The 1sσ level of He⁺ beside an antiproton at R = 3 bohr

An electron in ℝ³ has H = −½Δ − 2/r_A + 1/r_B in atomic units, with A and B fixed 3 apart. In ξ = (r_A+r_B)/3 and η = (r_B−r_A)/3, 1sσ has axial angular momentum m = 0, no node in ξ and no node in η. We enclose the 1sσ eigenvalue E.

Bounds are rounded outwards (lower ones down, upper ones up). Gaps and percentages come from the printed numbers, unless stated otherwise.

At R = 0 the level is the 1s state of charge 1, at −1/2. At large R, 1sσ becomes A's n = 1 parabolic state with n₁ = 0, n₂ = 0, at −2. The multipole series −2 + 1/R estimates −1.6667, without proof.

With E = −(2/9)p², 2r_Ar_B(H−E) splits into
X = −∂(ξ²−1)∂ + p²(ξ²−1) − 3ξ on ξ > 1 and Y = −∂(1−η²)∂ + p²(1−η²) − 9η on |η| < 1.
Let α be X's lowest eigenvalue, and β Y's lowest. Both grow with p, and they cancel at the p of 1sσ. So any p and λ with α ≥ λ ≥ −β prove E ≥ −(2/9)p², and the reverse inequalities prove the reverse.

For a lower bound take p = 2.75 and λ = 2.93, and put ν = 3/2p = 6/11 and x = 5.5(ξ−1). Expand in Laguerre functions, f = e^(−x/2) Σ cₖLₖ(x). X is the diagonal 11(k+1/2) − ν(ν−1) − 3, plus D†D with D = x d/dx + x/2 + 5/11. D†D is a sum of squares that link neighbouring k. Dropping the squares that reach k ≥ 2 can only lower X − 2.93. It leaves a diagonal tail ≥ 21.8 and this form, exact in the proof and rounded here:
−0.1821c₀² + 10.82c₁² + (−0.4545c₀ + c₁)².
Gaussian elimination, here and below on the exact form, gives the pivots 0.0245 (c₀), 3.40 (c₁). Each negative one counts an eigenvalue under λ, and with no negative pivot, α ≥ 2.93.

On series Σ (2l+1)uₗPₗ(η) of Legendre polynomials, Y + 2.93 has the form Σ [(2l+1)(l²+l−6.07)uₗ² + 9(l+1)(uₗ−uₗ₊₁)² + 7.5625(l+1)(l+2)(uₗ−uₗ₊₂)²/(2l+3)]. Dropping the squares that reach l ≥ 6 leaves a tail ≥ 35.93 and this symmetric 6×6 band matrix:
l | diagonal | to l+1 | to l+2 | pivot
0 | 7.972 | −9 | −5.042 | 7.97
1 | 23.87 | −18 | −9.075 | 13.7
2 | 62.66 | −27 | −12.96 | 18.5
3 | 130.4 | −36 | −16.81 | 25.9
4 | 219.3 | −45 | – | 42.7
5 | 325.0 | – | – | 134
With no negative pivot, β ≥ −2.93 and E ≥ −(2/9)(2.75)² ≥ −1.681.

For an upper bound keep every square, but set the coefficients with k ≥ 2 or l ≥ 6 to zero, which can only raise α and β. At p = 2.73, λ = 2.9 and ν = 50/91, X − 2.9 gives
−0.1924c₀² + 10.73c₁² + (−0.4505c₀ + c₁)² + (−1.451c₁)²,
which is about −0.43 at (c₀, c₁) = (21, 1), so α < 2.9. Y + 2.9 gives Σ [(2l+1)(l²+l−6.1)uₗ² + 9(l+1)(uₗ−uₗ₊₁)² + 7.4529(l+1)(l+2)(uₗ−uₗ₊₂)²/(2l+3)], which is about −0.31 at (u₀, u₁, u₂, u₃, u₄, u₅) = (20, 14, 7, 3, 1, 0). So β < −2.9 and E < −1.656.

Keeping N Laguerre and L Legendre terms, and tuning p, gives these bounds on E. The spreads are the distances between the two bounds on α, and on β, at the true p.
N | L | α spread | β spread | lower | upper | gap/(−E) | time
0 | 0 | – | – | −7.75 | none | – | 8 ms
2 | 2 | 0.003 | 7 | −5.44 | −1.05 | 263% | 10 ms
2 | 4 | 0.003 | 1 | −2.06 | −1.63 | 26% | 8 ms
2 | 6 | 0.003 | 0.01 | −1.6740 | −1.6680 | 0.36% | 6 ms
3 | 8 | 7×10⁻⁵ | 5×10⁻⁵ | −1.668527 | −1.668486 | 0.0025% | 7 ms
4 | 10 | 3×10⁻⁶ | 6×10⁻⁸ | −1.66849146 | −1.66849047 | 5.9×10⁻⁵% | 8 ms
5 | 10 | 2×10⁻⁷ | 6×10⁻⁸ | −1.668490708 | −1.668490632 | 4.6×10⁻⁶% | 7 ms
The first row, with no squares, solves 2p + 1.5/p − 2.25/p² = 12. With long cuts but one whole group of squares omitted, the bound is −3.29 without p²(1−η²) (97% too low), −2.27 without 9(1−η) (36% too low) and −1.735 without D†D (4.0% too low). The estimate −1.6667 was 0.11% too high.

Uncertified, the eigenfunctions of X and Y for 1sσ have ⟨ξ⟩ = 1.171, ⟨ξ²⟩ = 1.400, ⟨η⟩ = 0.839 and ⟨η²⟩ = 0.729. So ⟨1/r_A⟩ = (2/3)(1.171 + 0.839)/(1.400 − 0.729) = 2.00, ⟨1/r_B⟩ = (2/3)(1.171 − 0.839)/(1.400 − 0.729) = 0.330. Their unrounded values give ⟨−½Δ⟩ = 1.99 and, by the virial theorem, dE/dR = −0.11.

Changing B's charge at R = 3, cuts that reach a gap of 0.01% before rounding give:
Z_B | p | N | L | E
0 | 3.0 | 1 | 8 | [−2.0001, −1.9999]
−0.25 | 2.9 | 2 | 8 | [−1.9169, −1.9167]
−0.5 | 2.9 | 2 | 8 | [−1.8340, −1.8337]
−0.75 | 2.8 | 3 | 8 | [−1.7511, −1.7510]
−1 | 2.7 | 3 | 8 | [−1.6686, −1.6684]
−1.25 | 2.7 | 3 | 8 | [−1.5863, −1.5861]
−1.5 | 2.6 | 3 | 8 | [−1.5042, −1.5039]
The lowest m = 0 level is concave in Z_B, with slope −⟨1/r_B⟩, so the chords beside −1 prove 0.328 ≤ ⟨1/r_B⟩ ≤ 0.331.